Casimir inequalities for a spin-(1, 1, ½, ½) Heisenberg strip with four sites, one square and one pendant spin per cell

Each cell n ∈ ℤ has spins aₙ, bₙ, cₙ and dₙ of lengths 1, 1, ½ and ½ (ħ = 1), and

H = Σₙ [2 (aₙ·bₙ + cₙ·cₙ₊₁ + dₙ·aₙ₊₁) + 3 (aₙ·cₙ + cₙ·dₙ)].

Bound the ground-state energy per cell, e, in exact rationals by adding angular momenta.

Bounds and percentage ranges are rounded outwards (lower ends down, upper ends up), but a fraction's decimal after ≈ is rounded to the nearest. The gap and percentages come from the printed bounds.

Averaged over n, let x = ⟨aₙ·bₙ⟩, y = ⟨aₙ·cₙ⟩, z = ⟨cₙ·dₙ⟩, u = ⟨cₙ·cₙ₊₁⟩ and v = ⟨dₙ·aₙ₊₁⟩, so that e = 2x + 3y + 3z + 2u + 2v. A block here is two groups of spins, with one coupling inside each and one between them. The pairs in a group of total length A add up to [A(A + 1) − Σs(s + 1)]/2, and groups of lengths A ≥ B have a scalar product in [−B(A + 1), AB]. A block's lowest level is a linear inequality on the means, and a linear program combines these.

Single bonds give x ≥ −2, y ≥ −1, z ≥ −3/4, u ≥ −3/4 and v ≥ −1, so e ≥ −4 − 3 − 9/4 − 3/2 − 2 = −51/4 = −12.75.

Blocks of three spins:
- a₂·(d₁ + b₂) ≥ −1×(3/2 + 1), so x + v ≥ −5/2 (the last optimum had −3).
- c₁·(a₁ + d₁) ≥ −½×(3/2 + 1), so y + z ≥ −5/4 (was −7/4).
- c₂·(c₁ + a₂) ≥ −½×(3/2 + 1), so y + u ≥ −5/4 (was −7/4).
- c₁·(d₁ + c₂) ≥ −½×(1 + 1), so z + u ≥ −1 (was −3/2).
Then e = 2(x + v) + 2(y + z) + (y + u) + (z + u) ≥ −5 − 5/2 − 5/4 − 1 = −39/4 = −9.75. An optimal point is x = −7/4, y = −3/4, z = −1/2, u = −1/2, v = −3/4.

Blocks of four spins:
- a₂·(d₁ + b₂ + c₂) ≥ −1×(2 + 1), so x + y + v ≥ −3 (was −13/4).
Then e = 2(x + y + v) + (y + z) + 2(z + u) ≥ −6 − 5/4 − 2 = −37/4 = −9.25. An optimal point is x = −2, y = −1/2, z = −3/4, u = −1/4, v = −1/2. Such blocks of five or six gain nothing in x, y, z, u and v alone.

All two-group blocks of up to six among nine consecutive spins (ordered a₁, b₁, c₁, d₁, a₂, …), with 32 unknowns, stay at −37/4.

From above, take products of blocks in which two groups at full length are coupled to their least total spin. The projection theorem gives the moments, and a bond between blocks has their product. Periods of 1 and 2 cells were searched.
- Single spins, repeated every two cells: point a₁, d₁, b₂, c₂ up and b₁, c₁, a₂, d₂ down. Then x = −1, y = −1/2, z = −1/4, u = −1/4 and v = −1/2, so e ≤ −23/4 = −5.75.
- Pairs, repeated every cell: couple a₁ with b₁ to a singlet, so that ⟨a₁·b₁⟩ = −2; couple c₁ with d₁ to a singlet, so that ⟨c₁·d₁⟩ = −3/4. Then x = −2, y = 0, z = −3/4, u = 0 and v = 0, so e ≤ −25/4 = −6.25.
- Up to five spins, repeated every two cells: couple d₁ + b₂ + c₂ (spin 2) with a₂ to total spin 1, pointing down, so that, for example, ⟨a₂·b₂⟩ = −3/2, ⟨d₁·a₂⟩ = −3/4, ⟨bᶻ₂⟩ = −3/4, ⟨dᶻ₁⟩ = −3/8 and ⟨aᶻ₂⟩ = 1/2; likewise d₂ + b₃ + c₃ with a₃, pointing up. Then x = −3/2, y = −3/4, z = −9/64, u = −9/64 and v = −3/4, so e ≤ −477/64 ≈ −7.4531.

Numerically, locally translation-invariant density matrices on 9 spins certify e ≥ −8.282 (2 s for the best cluster tried), and a matrix-product state of bond dimension 32 certifies e ≤ −8.132 (1 s). The gap between the rational bounds −37/4 and −477/64 is 1.80, about 22% of |e| ≈ 8.132. By the numerical bounds, the rational lower bound's own error is 53 to 63% of that gap.

The matrix-product state has x = −1.6345, y = −0.6482, z = −0.4204, u = −0.2165 and v = −0.6125 (uncertified). Its excess over −37/4 is the sum of each inequality's slack times its multiplier:

inequality | slack | multiplier | product
x + y + v ≥ −3 | 0.1048 | 2 | 0.2096
y + z ≥ −5/4 | 0.1814 | 1 | 0.1814
z + u ≥ −1 | 0.3631 | 2 | 0.7262

These products, from the rounded means, add up to 1.1172.

With coupling J on the x, u and v bonds, e = Jx + 3y + 3z + Ju + Jv. Other blocks then matter too:
- c₂·(c₁ + d₂ + c₃) ≥ −½×(3/2 + 1), so z + 2u ≥ −5/4.
- c₂·(c₁ + c₃) ≥ −½×(1 + 1), so u ≥ −1/2.

J | optimal x, y, z, u, v | e ≥
0 to 6 | −2, −1/2, −3/4, −1/4, −1/2 | −15/4 − (11/4)J
6 to 12 | −3/2, −1/2, −1/4, −1/2, −1 | −9/4 − 3J